# Turning a rounded numerical certificate into a proof: one Cu–N σ bond and two unpaired electrons of CuN at 1.35 Å

CuN, with its nuclei 1.35 Å apart along z. We keep 4 electrons in 4 atom-centred combinations of ROHF/def2-TZVP orbitals of the triplet, and freeze the other 32. They are 1 = s(Cu), 2 = sp(N→Cu), 3 = py(N), 4 = px(N). Only the Coulomb integrals (pp|qq) and the larger exchange integrals (pq|pq) are kept, and the mean field of the others is included in h.

H = Σ h_pq E_pq + ½ Σ (pq|rs) (E_pq E_rs − δ_qr E_ps), where E_pq = a†_p↑ a_q↑ + a†_p↓ a_q↓. It is defined by these rounded integrals, in units of 10 millihartree, with h_pq = h_qp and (pq|rs) = (qp|rs) = (rs|pq). Any others are zero.
h11 = −130, h22 = −248, h33 = −199, h44 = −199, h12 = −28
(11|11) = 36, (11|22) = 33, (11|33) = 31, (11|44) = 31, (22|22) = 84, (22|33) = 62, (22|44) = 62, (33|33) = 60, (33|44) = 55, (44|44) = 60
(23|23) = 5, (24|24) = 5, (34|34) = 3

Proved bounds are rounded outwards, and the gaps between them come from the printed numbers. Means, estimates and other approximate numbers below are rounded one at a time, so a list of them can miss its exact total in the last digit, and one that shows as zero may just be small.

Let E be the lowest energy of 4 electrons with total spin 1. A numerical solver can find a sum of squares that nearly equals H − L, but its output is inexact, so it proves nothing as it stands. The aim is to repair it while giving up as little of L as possible. We keep very few digits here, so that the cost of each step shows.

## A trial state

H is small enough to diagonalize numerically, so we use the ground state and its energy to choose a short trial state, allowing up to nine configurations and 30 determinants in all. For an upper bound, mix these configurations, where |02↑↑⟩ means a†_2↑ a†_2↓ a†_3↑ a†_4↑ acting on the vacuum, and so on:
φ1 = |↑↓↑↑⟩ − |↓↑↑↑⟩
φ2 = |02↑↑⟩
φ3 = |20↑↑⟩
The determinant |↑↓↑↑⟩ has the energy −130 − 248 − 199 − 199 + 33 + 31 + 31 + 62 + 62 + 55 − 3 = −505. By the Slater–Condon rules, the lower triangle of ⟨φi|H + 505|φj⟩ is
φ1: −10
φ2: −56, −15
φ3: −56, 0, 59
Take ψ = 37 φ1 + 50 φ2 + 18 φ3. Then ⟨ψ|H + 505|ψ⟩ = −313866 and ⟨ψ|ψ⟩ = 5562, so E ≤ −505 − 313866/5562 ≤ −561.43.

## The solver's answer

Let e_pqrs = E_pq E_rs − δ_qr E_ps, n_p = E_pp and T_pq = E_pq + E_qp, with numbers in place of subscripts, as in e1123, let N count the electrons, and let S² be the square of their total spin. P_pp = a_p↓ a_p↑ and P_pq = a_q↓ a_p↑ + a_p↓ a_q↑ remove singlet pairs. R_pq = (√2 a_q↑ a_p↑, a_q↓ a_p↑ + a_q↑ a_p↓, √2 a_q↓ a_p↓) removes a triplet pair. Products of vectors are summed over their components. We give the solver a small penalty, refined over three runs, that favours using fewer operators. Here we let the solver use only the P and R and their adjoints. The solver says that H − L ≈ Σ G_XY X†Y + Z, with L = −562.69, where
Z = (N − 4)(−122.4 + 0.3 n1 + 27.5 n2 + 23.4 n3 + 23.4 n4 + 1.4 T12) + 10.4(S² − 2)
vanishes on the states in question. G should be positive semidefinite, which would make the first part a sum of squares. It has these blocks, shown by their lower triangles.

Block 1:
P11: 46.8
P22: −6.2, 18.6
P33: −0.9, 2.1, 28.5
P44: −0.9, 2.1, 2.7, 28.5
P12: −5, −9.8, −1.1, −1.1, 6.7

Block 2:
P13: 8.2
P23: −6.6, 5.3

Block 3:
P14: 8.2
P24: −6.6, 5.3

Block 4:
P34: 13.4

Block 5:
R13: 1.1
R23: −0.7, 0.4

Block 6:
R14: 1.1
R24: −0.7, 0.4

Block 7:
P11†: 4.3
P22†: 6.2, 26
P33†: 0.9, 2.9, 0.3
P44†: 0.9, 2.9, 0.3, 0.3
P12†: 3.7, 8.4, 1.1, 1.1, 3.7

Block 8:
P13†: 3.3
P23†: 5.9, 10.6

Block 9:
P14†: 3.3
P24†: 5.9, 10.6

## What is wrong with it

First, the identity isn't exact. To find the error ε = H − L − Z − Σ G X†Y, put everything in normal order, using
P_pr†P_qs = e_pqrs + e_psrq, halved for each P with two equal indices
R_pr†R_qs = e_pqrs − e_psrq
The adjoints of P and R give the same two-electron terms, along with one-electron terms and constants from their commutators. An operator and its adjoint have the same mean in a real state, so we count them together. For example, here are a few coefficients in H, less those in Z and in each block that has them:
e1111: 18 + 7.5 − 23.4 − 2.15 = −0.05
e1133: 31 − 18.5 − 8.2 − 1.1 − 3.3 = −0.1
e1144: 31 − 18.5 − 8.2 − 1.1 − 3.3 = −0.1
e2332: 5 + 10.4 − 5.3 + 0.4 − 10.6 = −0.1
e2442: 5 + 10.4 − 5.3 + 0.4 − 10.6 = −0.1
Altogether,
ε = −0.01 + 0.1 E11 + 0.2 E12 − 0.05 e1111 − 0.2 e1112 − 0.1 e1133 − 0.1 e1144 − 0.1 e2332 − 0.1 e2442

Second, an optimal G has eigenvalues at zero, and rounding pushes some of them below it. The blocks' lowest eigenvalues, rounded down and checked exactly, are 0.006, −0.008, −0.008, 13.4, −0.033, −0.033, −0.109, 0.012 and 0.012.

## The crudest repair

The mean of each E is at most 2 in size, and that of each e at most 4. Adding up the sizes of the coefficients gives ε ≥ −0.01 − 2·0.3 − 4·0.65 = −3.21. A block whose lowest eigenvalue is −η is at least −η Σ X†X, and each X†X is at most its largest eigenvalue:
block 2: Σ X†X ≤ 2 + 2 = 4
block 3: Σ X†X ≤ 2 + 2 = 4
block 5: Σ X†X ≤ 6 + 6 = 12
block 6: Σ X†X ≤ 6 + 6 = 12
block 7: Σ X†X ≤ 1 + 1 + 1 + 1 + 2 = 6
So E ≥ −562.69 − 3.21 − 4·0.008 − 4·0.008 − 12·0.033 − 12·0.033 − 6·0.109 = −567.41.

## Using the number of pairs

That allows every term of ε to be as bad as the limits of 2 and 4 permit, all at once, although its mean in ψ is only about 0.20. A better way is to treat ε like a Hamiltonian. For a fixed number of particles it is a constant plus a sum over pairs, with its one-particle part shared among each particle's partners. So it is at least that constant, plus the number of singlet pairs times the lowest singlet eigenvalue of that two-particle matrix, and the same for triplets. Here the electrons form 2 singlet and 4 triplet pairs, and the 4 holes 2 and 4. With the eigenvalues rounded down,
by electrons, ε ≥ −0.01 − 2·0.121 − 4·0.074 = −0.548
by holes, ε ≥ −0.31 − 2·0.134 + 4·0.066 = −0.314

The same method applies to the sum of the terms −η Σ X†X, whose mean in ψ is about −0.38. By electrons, it is at least −0.654 − 2·0.073 + 4·0.043 = −0.628. By holes, it is at least −0.856 − 2·0.076 + 4·0.076 = −0.704. So E ≥ −562.69 − 0.314 − 0.628 = −563.632.

## Letting the pair blocks absorb the errors

An error only matters in the directions where G is nearly zero. Elsewhere G can absorb it for nothing. The blocks of P and R are themselves a two-particle matrix for electrons, and those of their adjoints are one for holes. So add ε, and the terms −η Σ X†X of all the other blocks, to one of these before taking its lowest eigenvalues.
With blocks 1, 2, 3, 4, 5 and 6, by electrons, the sum is at least −0.664 + 2·0.018 + 4·0.072 = −0.34.
With blocks 7, 8 and 9, by holes, the sum is at least −1.166 + 2·0.104 + 4·0.143 = −0.386.
So E ≥ −562.69 − 0.34 = −563.03.
We try the remaining repairs only by electrons.

## Raising only the cheap diagonal entries

Adding η to every diagonal entry of a block costs η times the mean of Σ X†X. It may be cheaper to raise only the entries that its negative directions need, and among those to prefer an X†X with a small mean in ψ.
In block 7 the means are about 0.45, 0.06, 0.00, 0.00 and 0.98. Adding 0.19 for P33†, 0.19 for P44† and 0.07 for P12† makes it positive.
With these in place of the terms in η, the sum by electrons is at least −0.53 + 2·0.011 + 4·0.08 = −0.188. So E ≥ −562.69 − 0.188 = −562.878.

## Writing out the squares instead

Another way to make a block positive is to write it as explicit squares. Complete the square on its largest diagonal entry, round the coefficients, and repeat until only rounding errors are left. Squares are positive however they are rounded, and what is left of the block joins ε.
block 7: 26|P22† + 0.24 P11† + 0.11 P33† + 0.11 P44† + 0.32 P12†|² + 2.8|P11† + 0.08 P33† + 0.08 P44† + 0.61 P12†|²
With no terms in η, the sum by electrons is then at least −0.0812 − 2·0.082 + 4·0.006 = −0.2212. So E ≥ −562.69 − 0.2212 = −562.9112.

## What each repair costs

| repair | loss from L, in millihartree |
| --- | --- |
| adding up the sizes | 47.2 |
| counting pairs | 9.42 |
| absorbing the errors | 3.40 |
| raising only the cheap entries | 1.88 |
| writing out the squares | 2.21 |

## Result

So, rounding outwards, −562.88 ≤ E ≤ −561.43 is proved for this Hamiltonian. The window is 1.45 wide (about 14 millihartree). Diagonalizing in floating point gives E ≈ −561.87, which isn't part of the proof.

# The same method for 2 electrons in 3 orbitals of the pentadienyl cation

The pentadienyl cation (C₅H₇⁺, SMILES C=C[CH+]C=C, with its heavy atoms numbered from the left). Bond lengths in Å: C2–C3, C3–C4 1.40; C4–C5 1.36. We keep 2 electrons in 3 delocalized RHF/6-31G* orbitals, named by their main parts, and freeze the other 34. Filled in the mean field: 1 = π(C3–C4–C5). Empty: 2 = π*(C4–C5) − π*(C2–C3–C4), 3 = π*(C4–C5) + π*(C2–C3–C4).

H = Σ h_pq E_pq + ½ Σ (pq|rs) (E_pq E_rs − δ_qr E_ps), where E_pq = a†_p↑ a_q↑ + a†_p↓ a_q↓. It is defined by these rounded integrals, in units of 10 millihartree, with h_pq = h_qp and (pq|rs) = (qp|rs) = (rs|pq). Any others are zero.
h11 = −103, h22 = −70, h33 = −59, h12 = 1, h13 = −6, h23 = −6
(11|11) = 42, (11|22) = 34, (11|33) = 40, (22|22) = 38, (22|33) = 37, (33|33) = 43
(12|12) = 8, (13|13) = 9, (23|23) = 12
(11|12) = −1, (11|13) = 6, (11|23) = 4, (22|12) = −1, (22|13) = −3, (33|12) = 2, (33|13) = 4
(12|13) = 3, (12|23) = −9, (13|23) = 1

Let E be the lowest energy of 2 electrons with total spin 0.

## A trial state

H is small enough to diagonalize numerically, so we use the ground state and its energy to choose a short trial state, allowing up to nine configurations and 30 determinants in all. For an upper bound, mix these configurations, where |0↑↓⟩ means a†_2↑ a†_3↓ acting on the vacuum, and so on:
φ1 = |200⟩
φ2 = |020⟩
φ3 = |002⟩
φ4 = |0↑↓⟩ − |0↓↑⟩
φ5 = |↑0↓⟩ − |↓0↑⟩
The determinant |200⟩ has the energy −2·103 + 42 = −164. By the Slater–Condon rules, the lower triangle of ⟨φi|H + 164|φj⟩ is
φ1: 0
φ2: 8, 62
φ3: 9, 12, 89
φ4: 6, −12, −12, 168
φ5: 0, −18, −4, 8, 102
Take ψ = 100 φ1 − 12 φ2 − 9 φ3 − 5 φ4 − 2 φ5. Then ⟨ψ|H + 164|ψ⟩ = −21431 and ⟨ψ|ψ⟩ = 10283, so E ≤ −164 − 21431/10283 ≤ −166.08.

## The solver's answer

S_pq = ½ a_p† σ a_q, with σ the Pauli matrices, is a spin vector. The solver says that H − L ≈ Σ G_XY X†Y + Z, with L = −166.12, where
Z = (N − 2)(−83.1 + 26.7 n1 + 24.6 n3 − 0.5 T12 + 6.4 T13 + 5 T23) + 8.2 S²
vanishes on the states in question. G should be positive semidefinite, which would make the first part a sum of squares. It has these blocks, shown by their lower triangles.

Block 1:
P11: 0.9
P22: 6.6, 49.6
P33: 1.7, 14.8, 5.6
P12: −0.8, −2.1, 0.6, 11.1
P13: −0.6, −5.8, −2.3, −1.2, 1
P23: 0.4, −4.8, −5.3, −10.2, 2.9, 17.2

Block 2:
R12: 0.4
R13: −1, 2.6
R23: −0.1, 0.3, 0

Block 3:
n1: 0
E12: 0.2, 5.4
E13: 0.5, 2.4, 23.9
E21: 0, 0.8, 1.6, 0.2
n2: 0, 1.3, 0.7, 0.2, 0.3
E23: −0.1, −3.4, −2.1, −0.5, −0.9, 2.2
E31: 0.1, 0.5, 2.3, 0.2, 0.1, −0.4, 0.2
E32: 0.1, 2.1, 0.8, 0.3, 0.6, −1.4, 0.2, 0.9
n3: 0, −1.3, −0.8, −0.2, −0.3, 0.9, −0.2, −0.5, 0.3

Block 4:
S11: 0
S12: −0.1, 0.3
S13: 0.6, −2.5, 21.3
S21: 0, 0.1, −0.9, 0
S22: 0, −0.1, 0.7, 0, 0
S23: 0, 0.2, −1.6, 0.1, −0.1, 0.1
S31: −0.1, 0.2, −1.8, 0.1, −0.1, 0.1, 0.2
S32: 0, 0, −0.1, 0, 0, 0, 0, 0
S33: 0, 0.1, −1.2, 0, 0, 0.1, 0.1, 0, 0.1

## What is wrong with it

First, the identity isn't exact. To find the error ε = H − L − Z − Σ G X†Y, put everything in normal order, using
P_pr†P_qs = e_pqrs + e_psrq, halved for each P with two equal indices
R_pr†R_qs = e_pqrs − e_psrq
E_qp†E_rs = e_pqrs + δ_qr E_ps
S_qp†S_rs = ¾ δ_qr E_ps − ¼ e_pqrs − ½ e_psrq
For example, here are a few coefficients in H, less those in Z and in each block that has them:
e1221: 8 + 8.2 − 11.1 + 0.4 − 5.6 + 0.075 = −0.025
e1222: −2 + 1 + 4.2 − 3 − 0.15 = 0.05
e1233: 4 + 1 − 5.8 − 0.6 + 3 − 1.55 = 0.05
e1322: −6 − 12.8 + 20.4 − 0.2 − 1.6 + 0.4 = 0.2
e1331: 9 + 8.2 − 1 + 2.6 − 24.1 + 5.375 = 0.075
Altogether,
ε = −0.08 + 0.1 E11 − 0.05 E12 + 0.125 E22 − 0.1 E23 + 0.025 E33 + 0.05 e1112 − 0.05 e1113 + 0.05 e1122 − 0.05 e1133 − 0.05 e1212 − 0.05 e1213 − 0.025 e1221 + 0.05 e1222 + 0.05 e1223 + 0.1 e1232 + 0.05 e1233 + 0.2 e1322 + 0.075 e1331 − 0.1 e1332 + 0.15 e1333 + 0.05 e2222 + 0.05 e2223 − 0.05 e2233 − 0.075 e2332 − 0.05 e2333 + 0.025 e3333

Second, an optimal G has eigenvalues at zero, and rounding pushes some of them below it. The blocks' lowest eigenvalues, rounded down and checked exactly, are −0.063, −0.038, −0.14 and −0.146.

## The crudest repair

Adding up the sizes of the coefficients gives ε ≥ −0.08 − 2·0.4 − 4·1.4 = −6.48. A block whose lowest eigenvalue is −η is at least −η Σ X†X, and each X†X is at most its largest eigenvalue:
block 1: Σ X†X ≤ 1 + 1 + 1 + 2 + 2 + 2 = 9
block 2: Σ X†X ≤ 6 + 6 + 6 = 18
block 3: Σ X†X ≤ 4 + 2 + 2 + 2 + 4 + 2 + 2 + 2 + 4 = 24
block 4: Σ X†X ≤ 0.75 + 1.5 + 1.5 + 1.5 + 0.75 + 1.5 + 1.5 + 1.5 + 0.75 = 11.25
So E ≥ −166.12 − 6.48 − 9·0.063 − 18·0.038 − 24·0.14 − 11.25·0.146 = −178.8535.

## Using the number of pairs

That allows every term of ε to be as bad as the limits of 2 and 4 permit, all at once, although its mean in ψ is only about 0.14. A better way is to treat ε like a Hamiltonian. Here the electrons form 1 singlet and 0 triplet pairs, and the 4 holes 3 and 3. With the eigenvalues rounded down,
by electrons, ε ≥ −0.08 − 0.093 = −0.173
by holes, ε ≥ 0.42 − 3·0.28 − 3·0.119 = −0.777

The same method applies to the sum of the terms −η Σ X†X, whose mean in ψ is about −1.62. By electrons, it is at least −1.684. By holes, it is at least −2.931 − 3·0.035 + 3·0.429 = −1.749. So E ≥ −166.12 − 0.173 − 1.684 = −167.977.

## Letting the pair blocks absorb the errors

The blocks of P and R are themselves a two-particle matrix for electrons, and those of their adjoints are one for holes. So add ε, and the terms −η Σ X†X of all the other blocks, to one of these before taking its lowest eigenvalues.
With blocks 1 and 2, by electrons, the sum is at least −0.08 − 1.503 = −1.583.
So E ≥ −166.12 − 1.583 = −167.703.

## Raising only the cheap diagonal entries

In block 3 the means are about 3.89, 0.03, 0.02, 1.95, 0.06, 0.03, 1.95, 0.04 and 0.04. Adding 0.12 for n1, 0.32 for E12, 0.07 for E21, 0.1 for n2, 0.1 for E23, 0.13 for E31, 0.26 for E32 and 0.34 for n3 makes it positive.
In block 4 the means are about 0.00, 0.02, 0.02, 1.46, 0.00, 0.01, 1.46, 0.02 and 0.00. Adding 0.3 for S11, 0.03 for S12, 0.11 for S21, 0.38 for S22, 0.25 for S23, 0.02 for S31, 0.03 for S32 and 0.18 for S33 makes it positive.
With these in place of the terms in η, the sum by electrons is at least −0.08 − 1.857 = −1.937. So E ≥ −166.12 − 1.937 = −168.057.

## Writing out the squares instead

block 3: 23.9|E13 + 0.02 n1 + 0.1 E12 + 0.07 E21 + 0.03 n2 − 0.09 E23 + 0.1 E31 + 0.03 E32 − 0.03 n3|² + 5.16|E12 + 0.03 n1 + 0.12 E21 + 0.24 n2 − 0.62 E23 + 0.05 E31 + 0.39 E32 − 0.24 n3|²
block 4: 21.3|S13 + 0.03 S11 − 0.12 S12 − 0.04 S21 + 0.03 S22 − 0.08 S23 − 0.08 S31 − 0.06 S33|²
With no terms in η, the sum by electrons is then at least −0.08 − 0.237 = −0.317. So E ≥ −166.12 − 0.317 = −166.437.

## What each repair costs

| repair | loss from L, in millihartree |
| --- | --- |
| adding up the sizes | 127 |
| counting pairs | 18.6 |
| absorbing the errors | 15.8 |
| raising only the cheap entries | 19.4 |
| writing out the squares | 3.17 |

## Result

So, rounding outwards, −166.44 ≤ E ≤ −166.08 is proved for this Hamiltonian. The window is 0.36 wide (about 3.6 millihartree). Diagonalizing in floating point gives E ≈ −166.12, which isn't part of the proof.

# The same method for 4 electrons in 4 orbitals of pyridazine

Pyridazine (C₄H₄N₂, SMILES c1ccnnc1, with its heavy atoms numbered from the left). Bond lengths in Å: N4–N5 1.30; N5–C6 1.32; C1–C6 1.39. We keep 4 electrons in 4 localized RHF/6-31G orbitals, and freeze the other 38. Filled in the mean field: 1 = σ(N4–N5), 2 = π(C1–C6–N5). Empty: 3 = π*(C1–C6–N5), 4 = σ*(N4–N5). Only the repulsion integrals that round to at least 20 millihartree in size are kept, and the mean field of the others is included in h.

H = Σ h_pq E_pq + ½ Σ (pq|rs) (E_pq E_rs − δ_qr E_ps), where E_pq = a†_p↑ a_q↑ + a†_p↓ a_q↓. It is defined by these rounded integrals, in units of 5 millihartree, with h_pq = h_qp and (pq|rs) = (qp|rs) = (rs|pq). Any others are zero.
h11 = −522, h22 = −319, h33 = −242, h44 = −263, h14 = 25, h23 = −22
(11|11) = 164, (11|22) = 73, (11|33) = 72, (11|44) = 151, (22|22) = 82, (22|33) = 84, (22|44) = 72, (33|33) = 91, (33|44) = 72, (44|44) = 151
(14|14) = 38, (23|23) = 21
(11|23) = 15, (22|14) = −12, (22|23) = −8, (33|14) = −13, (33|23) = −10, (44|23) = 15
(14|23) = −5

Let E be the lowest energy of 4 electrons with total spin 0.

## A trial state

H is small enough to diagonalize numerically, so we use the ground state and its energy to choose a short trial state, allowing up to nine configurations and 30 determinants in all. For an upper bound, mix these configurations, where |2200⟩ means a†_1↑ a†_1↓ a†_2↑ a†_2↓ acting on the vacuum, and so on:
φ1 = |2200⟩
φ2 = |0202⟩
φ3 = |2020⟩
φ4 = |↑↑↓↓⟩ − |↑↓↑↓⟩ − |↓↑↓↑⟩ + |↓↓↑↑⟩
The determinant |2200⟩ has the energy −2·522 − 2·319 + 164 + 82 + 4·73 = −1144. By the Slater–Condon rules, the lower triangle of ⟨φi|H + 1144|φj⟩ is
φ1: 0
φ2: 38, 501
φ3: 21, 0, 159
φ4: −20, −20, −20, 1524
Take ψ = 100 φ1 − 7 φ2 − 13 φ3 + φ4. Then ⟨ψ|H + 1144|ψ⟩ = −58056 and ⟨ψ|ψ⟩ = 10222, so E ≤ −1144 − 58056/10222 ≤ −1149.67.

## The solver's answer

The solver says that H − L ≈ Σ G_XY X†Y + Z, with L = −1149.77, where
Z = (N − 4)(−242.7 + 66.5 n1 + 29.2 n2 + 30.1 n3 + 65 n4 − 5.9 T14 + 3 T23)
vanishes on the states in question. G should be positive semidefinite, which would make the first part a sum of squares. It has these blocks, shown by their lower triangles.

Block 1:
P22: 0.1
P33: 0.7, 5.4
P23: 0, −0.1, 0

Block 2:
R14: 40.7

Block 3:
R23: 19.7

Block 4:
P11†: 7.2
P44†: 0.5, 0
P14†: −0.1, 0, 0

Block 5:
P12†: 0.5

Block 6:
R12†: 0.5

Block 7:
R14†: 28

Block 8:
n1: 11.9
E14: 6.4, 141.6
n2: −11.8, −5.9, 11.8
E23: 10.7, −4.6, −10.6, 49.5
E32: 1.2, −3.6, −1.2, 6.5, 0.9
n3: −12.3, −6.8, 12.2, −11.2, −1.3, 12.7
E41: 0.3, 10.7, −0.2, −1.4, −0.4, −0.3, 0.8
n4: 11.2, 5, −11.1, 10.7, 1.3, −11.5, 0.1, 10.5

Block 9:
S11: 0
S14: 0.9, 142.2
S41: −0.1, −10.7, 0.8
S44: 0, −1.1, 0.1, 0

Block 10:
S22: 0
S23: −1.3, 38.3
S32: 0.2, −4.9, 0.6
S33: 0, 0.5, −0.1, 0

## What is wrong with it

First, the identity isn't exact.
For example, here are a few coefficients in H, less those in Z and in each block that has them:
e1122: 73 − 95.7 − 0.5 − 0.5 + 23.6 = −0.1
e1144: 151 − 131.5 − 40.7 − 28 − 22.4 + 71.5 = −0.1
e1441: 38 + 40.7 + 28 − 142.4 + 35.75 = 0.05
e2233: 84 − 59.3 − 19.7 − 24.4 + 19.45 = 0.05
e2333: −20 − 6 + 0.2 + 25 + 0.6 = −0.2
Altogether,
ε = −0.23 + 0.1 E11 − 0.1 E14 + 0.15 E22 − 0.1 E23 + 0.075 E33 − 0.05 E44 − 0.2 e1114 − 0.1 e1122 + 0.2 e1123 − 0.1 e1144 + 0.05 e1414 + 0.05 e1441 + 0.1 e1444 − 0.05 e2222 − 0.05 e2223 + 0.05 e2233 − 0.05 e2323 + 0.025 e2332 − 0.2 e2333 − 0.1 e3344

Second, an optimal G has eigenvalues at zero, and rounding pushes some of them below it. The blocks' lowest eigenvalues, rounded down and checked exactly, are −0.011, 40.7, 19.7, −0.036, 0.5, 0.5, 28, −0.118, −0.046 and −0.087.

## The crudest repair

Adding up the sizes of the coefficients gives ε ≥ −0.23 − 2·0.575 − 4·1.325 = −6.68. A block whose lowest eigenvalue is −η is at least −η Σ X†X, and each X†X is at most its largest eigenvalue:
block 1: Σ X†X ≤ 1 + 1 + 2 = 4
block 4: Σ X†X ≤ 1 + 1 + 2 = 4
block 8: Σ X†X ≤ 4 + 2 + 4 + 2 + 2 + 4 + 2 + 4 = 24
block 9: Σ X†X ≤ 0.75 + 1.5 + 1.5 + 0.75 = 4.5
block 10: Σ X†X ≤ 0.75 + 1.5 + 1.5 + 0.75 = 4.5
So E ≥ −1149.77 − 6.68 − 4·0.011 − 4·0.036 − 24·0.118 − 4.5·0.046 − 4.5·0.087 = −1160.0685.

## Using the number of pairs

That allows every term of ε to be as bad as the limits of 2 and 4 permit, all at once, although its mean in ψ is only about −0.22. A better way is to treat ε like a Hamiltonian. Here the electrons form 3 singlet and 3 triplet pairs, and the 4 holes 3 and 3. With the eigenvalues rounded down,
by electrons, ε ≥ −0.23 − 3·0.186 − 3·0.134 = −1.19
by holes, ε ≥ −0.93 − 3·0.138 − 3·0.022 = −1.41

The same method applies to the sum of the terms −η Σ X†X, whose mean in ψ is about −1.66. By electrons, it is at least −0.144 − 3·0.395 − 3·0.2 = −1.929. By holes, it is at least −1.932 − 3·0.128 + 3·0.098 = −2.022. So E ≥ −1149.77 − 1.19 − 1.929 = −1152.889.

## Letting the pair blocks absorb the errors

The blocks of P and R are themselves a two-particle matrix for electrons, and those of their adjoints are one for holes. So add ε, and the terms −η Σ X†X of all the other blocks, to one of these before taking its lowest eigenvalues.
With blocks 1, 2 and 3, by electrons, the sum is at least −0.374 − 3·0.565 − 3·0.297 = −2.96.
With blocks 4, 5, 6 and 7, by holes, the sum is at least −2.862 − 3·0.172 + 3·0.162 = −2.892.
So E ≥ −1149.77 − 2.892 = −1152.662.
We try the remaining repairs only by holes.

## Raising only the cheap diagonal entries

In block 1 the means are about 0.98, 0.02 and 0.00. Adding 0.03 for P23 makes it positive.
In block 8 the means are about 3.98, 0.01, 3.93, 0.03, 1.97, 0.07, 1.99 and 0.02. Adding 0.07 for E32, 0.29 for n3, 0.12 for E41 and 0.73 for n4 makes it positive.
In block 9 the means are about 0.00, 0.01, 1.49 and 0.00. Adding 0.12 for S11, 0.03 for S41 and 0.08 for S44 makes it positive.
In block 10 the means are about 0.00, 0.02, 1.47 and 0.00. Adding 0.18 for S22, 0.05 for S32 and 0.15 for S33 makes it positive.
With these in place of the terms in η, the sum by holes is at least −5.07 − 3·0.014 + 3·0.315 = −4.167. So E ≥ −1149.77 − 4.167 = −1153.937.

## Writing out the squares instead

block 1: 5.4|P33 + 0.13 P22 − 0.02 P23|²
block 8: 142|E14 + 0.05 n1 − 0.04 n2 − 0.03 E23 − 0.03 E32 − 0.05 n3 + 0.08 E41 + 0.04 n4|² + 49.4|E23 + 0.22 n1 − 0.22 n2 + 0.13 E32 − 0.23 n3 − 0.02 E41 + 0.22 n4|² + 9.73|n3 − 0.97 n1 + 0.97 n2 − 0.9 n4|²
block 9: 142|S14 + 0.01 S11 − 0.08 S41 − 0.01 S44|²
block 10: 38.3|S23 − 0.03 S22 − 0.13 S32 + 0.01 S33|²
With no terms in η, the sum by holes is then at least −0.13454 − 3·1.303 − 3·1.303 = −7.95254. So E ≥ −1149.77 − 7.95254 = −1157.72254.

## What each repair costs

| repair | loss from L, in millihartree |
| --- | --- |
| adding up the sizes | 51.5 |
| counting pairs | 15.6 |
| absorbing the errors | 14.5 |
| raising only the cheap entries | 20.8 |
| writing out the squares | 39.8 |

## Result

So, rounding outwards, −1152.67 ≤ E ≤ −1149.67 is proved for this Hamiltonian. The window is 3.00 wide (about 15 millihartree). Diagonalizing in floating point gives E ≈ −1149.76, which isn't part of the proof.